Density-matrix bounds for triplet GaAs as its bond stretches, (6e, 7o)

The bond length is set to r = 2, 2.33, 2.8, 3.4, 4, 4.7 and 5.8 Å. At each point H is the Coulomb Hamiltonian of 6 electrons in the 7 natural orbitals of a ³A₂ CASSCF/cc-pVDZ solution, with 29 inner orbitals (15 a₁, 2 a₂, 6 b₁, 6 b₂) kept full. This finite model is defined by its integrals in double precision, and its lower bounds say nothing about the continuum.

Orbitals at 2.33 Å (C2v labels; main atomic weights):
1 (a₁): σ; As 4p 62%, Ga 4p 20%
2 (a₁): σ on Ga; Ga 4s 75%, Ga 4p 22%
3 (b₁), 4 (b₂): As 4pπ
5 (b₁), 6 (b₂): Ga 4pπ
7 (a₁): σ*; Ga 4p 49%, As 4p 25%

E(r) is H's lowest triplet eigenvalue, in millihartree (mEh) from −4157.373 hartree. The correlation energy will mean its depth below Φ, the high-spin determinant of these orbitals with most weight in that state. How do the lower bounds hold up along this path, and what do they prove about its shape?

Energy bounds are rounded outwards (lower ones down, upper ones up). The gaps and percentages that follow come from the printed numbers, and are rounded up where marked ≤.

⟨H⟩ is linear in the one- and two-electron density matrices (the moments), so its minimum under conditions that every state obeys is a lower bound, here certified in interval arithmetic. The minimizing moments are called the optimum. With annihilators a, occupations n = a†a and their total N, ⟨B†B⟩ ≥ 0 for any linear combination B of monomials aa (D), a†a† (Q) or a†a (G). For aaa (T1) or a†aa (T2), the three-electron terms cancel in ⟨B†B + BB†⟩ ≥ 0. With S_z = S = 1, the sum rules are ⟨X(N↑ − 4)⟩ = ⟨X(N↓ − 2)⟩ = ⟨XS₊⟩ = 0 for X = 1 or a†a.

Full CI gives the trial state Ψ (³A₂), which is numerically exact, so the gaps below are the lower bounds' own slack.
r | natural occupations | weight of Φ | correlation energy | E ≤
2 Å | 1.99 1.89 1.00 1.00 0.05 0.05 0.01 | 0.94 | 36.2 | 36.855
2.33 Å | 1.98 1.90 1.00 1.00 0.05 0.05 0.02 | 0.94 | 38.6 | −38.844
2.8 Å | 1.96 1.90 1.00 1.00 0.05 0.05 0.05 | 0.92 | 43.0 | −48.746
3.4 Å | 1.93 1.81 1.00 1.00 0.18 0.04 0.04 | 0.85 | 54.7 | −28.355
4 Å | 1.93 1.55 1.00 1.00 0.44 0.04 0.04 | 0.67 | 79.0 | −13.597
4.7 Å | 1.93 1.28 1.00 1.00 0.72 0.04 0.04 | 0.48 | 113 | −7.638
5.8 Å | 1.93 1.09 1.00 1.00 0.91 0.04 0.04 | 0.37 | 151 | −5.894
At 4.7 Å and 5.8 Å, Φ is a poor reference. It may lie well above the Hartree–Fock determinant, which would make the relative gaps there look smaller.

Lower bounds, with each gap as a share of the correlation energy:
r | DQ | DQG | DQG+T1 | DQG+T1+T2
2 Å | −129.1 (458%) | 30.57 (17%) | 34.25 (7.2%) | 36.714 (0.39%)
2.33 Å | −269 (596%) | −43.66 (12%) | −41.02 (5.6%) | −38.900 (0.15%)
2.8 Å | −396 (808%) | −54.29 (13%) | −51.29 (5.9%) | −48.793 (0.11%)
3.4 Å | −498 (859%) | −33.27 (9.0%) | −30.68 (4.3%) | −28.386 (0.057%)
4 Å | −569 (703%) | −17.63 (5.1%) | −15.521 (2.4%) | −13.609 (0.015%)
4.7 Å | −632 (553%) | −11.19 (3.1%) | −9.360 (1.5%) | −7.640 (≤ 0.0018%)
5.8 Å | −706 (464%) | −9.19 (2.2%) | −7.387 (0.99%) | −5.895 (≤ 0.00067%)
mean seconds | 0.1 | 0.2 | 0.4 | 3.1

Next is the DQG optimum, uncertified. An eigenvalue is the least value of a condition's mean square over B with coefficients of norm 1 (– if above −10⁻⁵). At 2 Å another triplet is so close that the optimum may resemble a mixture of states.
r | DQG gap | largest difference from Ψ's occupations | T1 eigenvalue | T2 eigenvalue | gap closed by T1
2 Å | 6.285 | 0.27 | −0.0080 | −0.014 | 59%
2.33 Å | 4.816 | 0.026 | −0.0067 | −0.010 | 55%
2.8 Å | 5.544 | 0.027 | −0.0096 | −0.016 | 54%
3.4 Å | 4.915 | 0.031 | −0.0099 | −0.021 | 53%
4 Å | 4.033 | 0.024 | −0.015 | −0.034 | 52%
4.7 Å | 3.552 | 0.022 | −0.016 | −0.036 | 52%
5.8 Å | 3.296 | 0.021 | −0.016 | −0.036 | 55%

At 2 Å, where the DQG gap is largest in mEh, Ψ has the leading weights |2211000⟩ 0.939, |2011200⟩ 0.022, |2011020⟩ 0.022 (digits are occupations of that point's natural orbitals, in order). The DQG optimum violates T1, for example on orbitals 3 [π] and 5 [π*]. Take B₁ = a₅↓a₅↑a₃↑ and B₂ = a₅↑a₃↓a₃↑ (braces are anticommutators).
rounded mean of | Ψ | DQG
{B₁†, B₁} = n₃↑n₅↑n₅↓ + (1−n₃↑)(1−n₅↑)(1−n₅↓) = 1 − n₃↑ − n₅↑ − n₅↓ + n₃↑n₅↑ + n₃↑n₅↓ + n₅↑n₅↓ | 0.022 | 0.016
{B₂†, B₂} = n₃↑n₃↓n₅↑ + (1−n₃↑)(1−n₃↓)(1−n₅↑) | 0.004 | −0.001
{B₁†, B₂} = −[n₃↑n₅↑ − (1−n₃↑)(1−n₅↑)]a†₅↓a₃↓ = (1 − n₃↑ − n₅↑)a†₅↓a₃↓ | −0.009 | −0.009
The last column's −0.001 for B₂ is already impossible, and the cross term makes it worse. For B = B₁ + 2B₂, ⟨B†B + BB†⟩ = 0.016 − 4×0.001 − 4×0.009 = −0.024, against 0.002 in Ψ. Alone, this 2×2 block gives E ≥ 30.64, closing 1.1% of the gap.

That optimum also violates T2, for example on orbitals 1 [σ], 2 [σ on Ga] and 7 [σ*]. Take B₁ = a†₂↑a₇↓a₂↓ and B₂ = a†₂↑a₇↓a₁↓.
rounded mean of | Ψ | DQG
{B₁†, B₁} = (1−n₂↑)n₂↓n₇↓ + n₂↑(1−n₂↓)(1−n₇↓) = n₂↑ − n₂↑n₂↓ − n₂↑n₇↓ + n₂↓n₇↓ | 0.0016 | 0.2809
{B₂†, B₂} = n₁↓(1−n₂↑)n₇↓ + (1−n₁↓)n₂↑(1−n₇↓) | 0.0026 | 0.0465
{B₁†, B₂} = [(1−n₂↑)n₇↓ − n₂↑(1−n₇↓)]a†₂↓a₁↓ = −(n₂↑ − n₇↓)a†₂↓a₁↓ | −0.0001 | −0.1154
In the last column the cross term's size exceeds the Cauchy–Schwarz limit √(0.2809×0.0465) = 0.1143. For B = 2B₁ + 5B₂, ⟨B†B + BB†⟩ = 4×0.2809 + 25×0.0465 − 20×0.1154 = −0.0219, against 0.0694 in Ψ. Alone, this 2×2 block gains next to nothing.

At 2.33 Å, Ψ has the leading weights |2211000⟩ 0.936, |2011200⟩ 0.022, |2011020⟩ 0.022. The DQG optimum violates T2, for example on orbitals 1 [σ], 2 [σ on Ga] and 7 [σ*]. Take B₁ = a†₇↑a₂↓a₁↓, B₂ = a†₂↑a₇↓a₂↓ and B₃ = a†₂↑a₇↓a₁↓.
rounded mean of | Ψ | DQG
{B₁†, B₁} = n₁↓n₂↓(1−n₇↑) + (1−n₁↓)(1−n₂↓)n₇↑ = n₇↑ + n₁↓n₂↓ − n₁↓n₇↑ − n₂↓n₇↑ | 0.9370 | 0.9202
{B₂†, B₂} = (1−n₂↑)n₂↓n₇↓ + n₂↑(1−n₂↓)(1−n₇↓) | 0.0018 | 0.0173
{B₃†, B₃} = n₁↓(1−n₂↑)n₇↓ + (1−n₁↓)n₂↑(1−n₇↓) | 0.0035 | 0.0037
{B₁†, B₂} = −[n₂↓ + (1−n₂↓)]a†₁↓a†₂↑a₇↓a₇↑ = −a†₁↓a†₂↑a₇↓a₇↑ | 0.0179 | −0.0003
{B₁†, B₃} = −[n₁↓ + (1−n₁↓)]a†₂↑a†₂↓a₇↓a₇↑ = −a†₂↑a†₂↓a₇↓a₇↑ | 0.0368 | 0.0593
{B₂†, B₃} = [(1−n₂↑)n₇↓ − n₂↑(1−n₇↓)]a†₂↓a₁↓ = −(n₂↑ − n₇↓)a†₂↓a₁↓ | −0.0001 | −0.0093
For B = B₁ − 4B₂ − 10B₃, the last column gives ⟨B†B + BB†⟩ = 0.9202 + 16×0.0173 + 100×0.0037 + 8×0.0003 − 20×0.0593 − 80×0.0093 = −0.3606, against 0.4286 in Ψ. Alone, this 3×3 block gives E ≥ −43.56, closing 2.1% of the gap.

That optimum also violates T1, for example on orbitals 3 [As 4pπ] and 5 [Ga 4pπ]. Take B₁ = a₅↓a₅↑a₃↑ and B₂ = a₅↑a₃↓a₃↑.
rounded mean of | Ψ | DQG
{B₁†, B₁} = n₃↑n₅↑n₅↓ + (1−n₃↑)(1−n₅↑)(1−n₅↓) = 1 − n₃↑ − n₅↑ − n₅↓ + n₃↑n₅↑ + n₃↑n₅↓ + n₅↑n₅↓ | 0.0231 | 0.0231
{B₂†, B₂} = n₃↑n₃↓n₅↑ + (1−n₃↑)(1−n₃↓)(1−n₅↑) | 0.0022 | −0.0003
{B₁†, B₂} = −[n₃↑n₅↑ − (1−n₃↑)(1−n₅↑)]a†₅↓a₃↓ = (1 − n₃↑ − n₅↑)a†₅↓a₃↓ | 0.0064 | 0.0073
The last column's −0.0003 for B₂ is already impossible, and the cross term makes it worse. For B = B₁ − 2B₂, ⟨B†B + BB†⟩ = 0.0231 − 4×0.0003 − 4×0.0073 = −0.0073, against 0.0063 in Ψ. Alone, this 2×2 block gains next to nothing.

At 5.8 Å, Ψ has the leading weights |2211000⟩ 0.366, |2111100⟩ 0.316, |2011200⟩ 0.282. The DQG optimum violates T2, for example on orbitals 1 [Ga 4sσ] and 2 [σ]. For B = a†₁↓a₂↓a₁↑, {B†, B} = n₁↑(1−n₁↓)n₂↓ + (1−n₁↑)n₁↓(1−n₂↓) = n₁↓ − n₁↑n₁↓ + n₁↑n₂↓ − n₁↓n₂↓ has the rounded mean 0.000 in Ψ, but −0.007 in that optimum. Alone, this inequality, the better of two tried, gives E ≥ −9.12, closing 2.1% of the gap.

One point's lower bound and another's upper bound enclose E(5.8 Å) − E(2.8 Å), which the trial energies put at 42.852.
conditions | at least | at most | width over that
DQG | −9.19 − (−48.746) = 39.556 | −5.894 − (−54.29) = 48.396 | 21%
DQG+T1 | −7.387 − (−48.746) = 41.359 | −5.894 − (−51.29) = 45.396 | 9.4%
DQG+T1+T2 | −5.895 − (−48.746) = 42.851 | −5.894 − (−48.793) = 42.899 | 0.11%
DQG proves that 2.8 Å is the lowest of these points in this orbital space, whereas DQ cannot rule out 2 Å, 2.33 Å, 3.4 Å, 4 Å, 4.7 Å or 5.8 Å. That order need not hold for the real molecule.